How much frustration a ferromagnet on a bond-depleted face-centred cubic lattice survives, J = (−0.25, −1, J₃, −0.5)

Spins 1/2 sit on an infinite face-centred cubic lattice with 1/8 of its bonds removed. Its 3D cell has four sites (A1, A2, B, C), and B(0,−1,0) is B shifted by (0,−1,0) cells. Each cell's 21 bonds form four symmetry classes:
class 1, J₁ = −0.25: A1–B, A1–B(0,−1,0), A1–B(1,−1,0), A2–B, A2–B(−1,0,0), A2–B(0,−1,0) (making sheets)
class 2, J₂ = −1: A1–C, A1–C(1,0,0), A1–C(1,−1,0), A2–C(0,0,1), A2–C(1,0,1), A2–C(0,1,1) (making sheets)
class 3, J₃ > 0: A1–A1(1,0,0), A1–A1(0,1,0), A1–A1(1,−1,0), A2–A2(1,0,0), A2–A2(0,1,0), A2–A2(1,−1,0) (making sheets)
class 4, J₄ = −0.5: B–B(1,0,0), B–B(0,1,0), B–B(1,−1,0) (making sheets)
H = Σ J Sᵢ·Sⱼ counts each bond once, with ħ = 1. Bound J₃*, the largest J₃ at which the fully polarized state is a ground state.

Bounds are rounded outwards (lower ones down, upper ones up). Gaps come from the printed bounds.

Let p₁, p₂, p₃, p₄ average the singlet projector Π = 1/4 − S·S by class. A cell's energy exceeds the polarized state's by 1.5 p₁ + 6p₂ − 6J₃p₃ + 1.5 p₄. Three spins obey aΠ₁₂ + bΠ₂₃ ≥ Π₁₃/(1/a + 1/b) for a, b > 0, like conductances in series. The path A1–C(1,0,0)–A1(1,0,0) spans a class-3 bond. Sharing each ferromagnetic coupling among that path's symmetry copies gives 1/2 to each of its two class-2 bonds. So J₃* ≥ 1/(2 × 2) = 1/4.

To test a magnon, tilt the spins by small angles proportional to u = 9, −9, −1, 3 on A1, A2, B, C, changing sign with each step along the second or third axis. A bond's Π is then proportional to (Δu)², and by class Σ(Δu)² is 4 × 8² + 2 × 10² = 456, 4 × 6² + 2 × 12² = 432, 4 × 18² = 1296 and 2 × 2² = 8. So J₃* ≤ (0.25 × 456 + 432 + 0.5 × 8)/1296 = 275/648 < 0.425.

This optimized state lies below the polarized one for J₃ over its entry, by interval arithmetic.
state | J₃* ≤
one magnon, with Bloch phases (120°, −120°, 0°) per cell | 0.417
A search for compact bound states of two, three or four magnons found none that beats one magnon.

Spread the coefficients of 1.5 p₁ + 6p₂ − 6J₃p₃ + 1.5 p₄ over a cluster to make an operator W, perhaps with added terms whose weights cancel over equivalent places. If W ≥ 0, then summing its symmetry copies shows that no state lies below the polarized one, so J₃* ≥ J₃. Here is one of 12 clusters tried with tuned weights, the best trade-off of bound and simplicity in its size range:
I, a class-3 triangle with four of its 22 neighbours: A1, A1(1,0,0), A1(1,−1,0), B(1,−1,0), C(1,−1,0), A1(0,−1,0), B(0,−1,0)
The table has the best J₃ at which a search by Newton's method certified each, to 0.001, with the number of free weights in brackets.
cluster | sites | equal weights | tuned weights | added pair terms | added four-site terms | gap relative to 0.417 | seconds
I | 7 | 0.095 | 0.416 (10) | 0.416 (12) | 0.416 (51) | 0.24% | 0.2

At J₃ = 0.41, number the sites of I from 1 to 7 and share out these weights evenly:
Π, class 1, total 1.5: 0.48 over 1–4; 0.01 over 1–7; 0.48 over 2–4; 0.5 over 3–4; 0.03 over 6–7
Π, class 2, total 6: 2 over 1–5; 2 over 3–5; 2 over 5–6
Π, class 3, total −2.46: −0.15 over 1–2; −0.82 over 1–3; −0.67 over 1–6; −0.15 over 2–3; −0.67 over 3–6
Π, class 4, total 1.5: 1.5 over 4–7
Interval Cholesky factorization proves W ≥ 0.012 outside the polarized multiplet, where it vanishes, so J₃* ≥ 0.41. The table's 0.416 comes from a separate certificate at that J₃, with the weights tuned to seven decimals.

The best lower bound is the table's entry for I with tuned weights, whose certificate isn't printed. So 0.416 ≤ J₃* ≤ 0.417. The two sides are only 0.001 apart.